The third Pᵉ level of four bosons on a centre of charge 6, by projecting the repulsion

Four identical spinless bosons of unit mass and charge −1 move around a fixed charge Z = 6. In the continuum and in atomic units, H = Σᵢ(pᵢ²/2 − 6/rᵢ) + Σᵢ<ⱼ 1/rᵢⱼ. The sector Pᵉ has L = 1 and even parity, with multiplets at E₁ ≤ E₂ ≤ …. Enclose E₃.

Bounds and ranges are rounded outwards (lower ends down, upper ends up), with the blocks' levels rounded down. The shares kept and each step's gap come from the printed numbers.

Without repulsion the orbitals lie at −18/n², and Pᵉ begins with 1s²2p3p at −42.5; 1s²2p4p at −41.625; 1s²2p5p at −41.22; 1s²2p6p at −41. So E₃ ≥ −41.22. As Z → ∞ the third level becomes 1s²2p5p. The hydrogenic Slater integrals of 1s²2p5p, in units of Z, are F⁰ = 5/8 for 1s²; F⁰ = 59/243, G¹ = 112/2187 for 1s2p; F⁰ = 0.03949, G¹ = 0.002787 for 1s5p; F⁰ = 0.03648, F² = 0.004795, G⁰ = 0.001446, G² = 0.001906 for 2p5p.

For a projector P on pair functions, Cauchy–Schwarz gives 1/r₁₂ ≥ P(P r₁₂ P)⁻¹P (Bazley). With a single function this replaces ⟨1/r₁₂⟩ by 1/⟨r₁₂⟩. At Z = 6 the six pairs of 1s²2p5p Pᵉ are:
pair | number | ⟨1/r₁₂⟩ | ⟨r₁₂⟩ | share kept
1s² S | 1 | F⁰ = 3.750 | 0.3646 | 73%
1s2p P° | 2 | F⁰ + G¹/3 = 1.559 | 0.8514 | 75%
1s5p P° | 2 | F⁰ + G¹/3 = 0.2425 | 6.089 | 68%
2p5p Pᵉ | 1 | F⁰ − F²/5 − G⁰ + G²/5 = 0.2067 | 6.159 | 79%
Summed over pairs, that keeps 5.58 of a repulsion of 7.56.

Let P cover all pairs from 1s, 2p–5p, so that a boson outside this set feels no repulsion. Lower all omitted orbitals of each l to the first of them, written for instance ≥3d (Fox). This comparison Hamiltonian splits into blocks. The inner block, with all four in the set, has 66 states, starting at −35.979, −35.684 and −35.198. The others have infinitely degenerate levels. Here are the lowest few, one for each symmetry of the core, which is named by its largest component:
1s² S + ≥3d, ≥3d: −33.240 − 18/9 − 18/9 ≥ −37.240
1s²2p P° + ≥6p: −35.365 − 18/36 ≥ −35.865
The first undercuts −35.198, so E₃ ≥ −37.240.

Next we add hydrogenic shells or compact orbitals r^(l+j) exp(−12r), j = 0, 1, …, whose one-boson levels are also replaced by lower bounds. Compact (1,1) means one s and one p in all. At each step E₃ lies above the lesser of the two block columns, and below full CI in the same orbitals, all verified in interval arithmetic. Gaps are relative to 6.660, the best CI energy's rise above −41.22, and times leave out the integrals and the other moves.
step | added | states | inner block's third level | lowest other block | CI | gap | seconds | other moves tried, and their gaps
1 | 1s, 2p–5p | 66 | −35.198 | S + ≥3d, ≥3d at −37.240 | −33.430 | 57% | 0.2 | –
2 | 6p–7p, 3d | 417 | −35.555 | P° + ≥8p at −35.636 | −34.360 | 19% | 0.1 | –
3 | compact (1,1) | 819 | −34.992 | P° + ≥8p at −35.074 | −34.431 | 9.7% | 0.3 | 8p–9p: 18%
4 | compact (2,2,1) | 1990 | −34.778 | P° + ≥8p at −34.861 | −34.507 | 5.3% | 0.6 | 8p–9p: 8.4%
5 | compact (3,3,2,1) | 5376 | −34.692 | P° + ≥8p at −34.776 | −34.538 | 3.6% | 1.2 | 8p–9p, 4d, 4f: 4.0%
6 | 8p–9p, 4d, 4f | 14418 | −34.689 | P° + ≥10p at −34.671 | −34.540 | 2.2% | 4.3 | compact (5,4,3,2): 2.8%
7 | compact (5,4,3,2) | 30156 | −34.650 | P° + ≥10p at −34.634 | −34.553 | 1.5% | 7.3 | 10p: 2.2%
8 | compact (7,6,5,4,3) | 128097 | −34.618 | P° + ≥10p at −34.599 | −34.560 | 0.87% | 130 | 10p: 1.5%
Step 2 moves the limiting block's ≥3d to ≥4d for two bosons, worth 18(1/9 − 1/16 + 1/9 − 1/16) = 1.75, and the bound, now set by P° + ≥8p, gains 1.604. Step 6 moves the limiting block's ≥8p to ≥10p, worth 18(1/64 − 1/100) = 0.101, and the bound, now set by the inner block, gains 0.087. Thus −34.618 ≤ E₃ ≤ −34.560, from step 8.

These diagnostics are uncertified, and use unrounded values. The last CI state's repulsion of 5.78 comes mainly from the pair symmetries below. The fourth column is the share that the projection misses in each step's own CI state. The last is how far the third inner level, whichever state that then is, falls if this symmetry's repulsion is dropped.
symmetry | pairs | repulsion | missed at steps 1–8 | fall
S | 1.00 | 3.44 | 26%, 26%, 6.4%, 3.0%, 2.1%, 2.1%, 1.7%, 1.2% | 3.56
P° | 4.00 | 2.22 | 5.5%, 6.5%, 4.3%, 2.3%, 1.2%, 1.2%, 0.77%, 0.35% | 2.86
Pᵉ | 1.00 | 0.111 | 6.1%, 1.4%, 1.3%, 1.3%, 1.1%, 1.1%, 0.98%, 0.72% | 0.125
In all 0.048 is missed, 82% of it in S pairs, against a last gap of 0.058. Traces aside, the CI state (in brackets, the inner block's) has 1.999 (1.999) s and 2.001 (2.001) p bosons, and in unscreened orbitals it includes 45% (47%) 1s²2p6p, 25% (24%) 1s²2p7p, 11% (11%) 1s²3p6p and 5.7% (5.2%) 1s²3p7p.

A core with L = 0 and even parity can't couple with a free boson to Pᵉ. The Pᵉ continuum starts at the lowest P° level of three bosons, which a separate calculation puts in [−34.370, −34.369]. So E₃ is bound by 0.190 to 0.249. Step 8's other eigenvalues put E₁ in [−35.004, −34.943] and E₂ in [−34.735, −34.676]. With the inner block's next level in place of its third, the best step gives only E₄ ≥ −34.599, which proves no gap above E₃.

Beyond first order, Δ = E₃ + (229/200)Z² − 1.26003Z lies in [−0.959, −0.900]. Projection and CI at other charges give:
Z = 4 (1s, 2p–9p, 3d–5d, 4f–5f, 5g + 14 compact): E₃ in [−14.267, −14.166], Δ in [−0.988, −0.886]
Z = 10 (1s, 2p–7p, 3d + 25 compact): E₃ in [−102.928, −102.800], Δ in [−1.029, −0.900]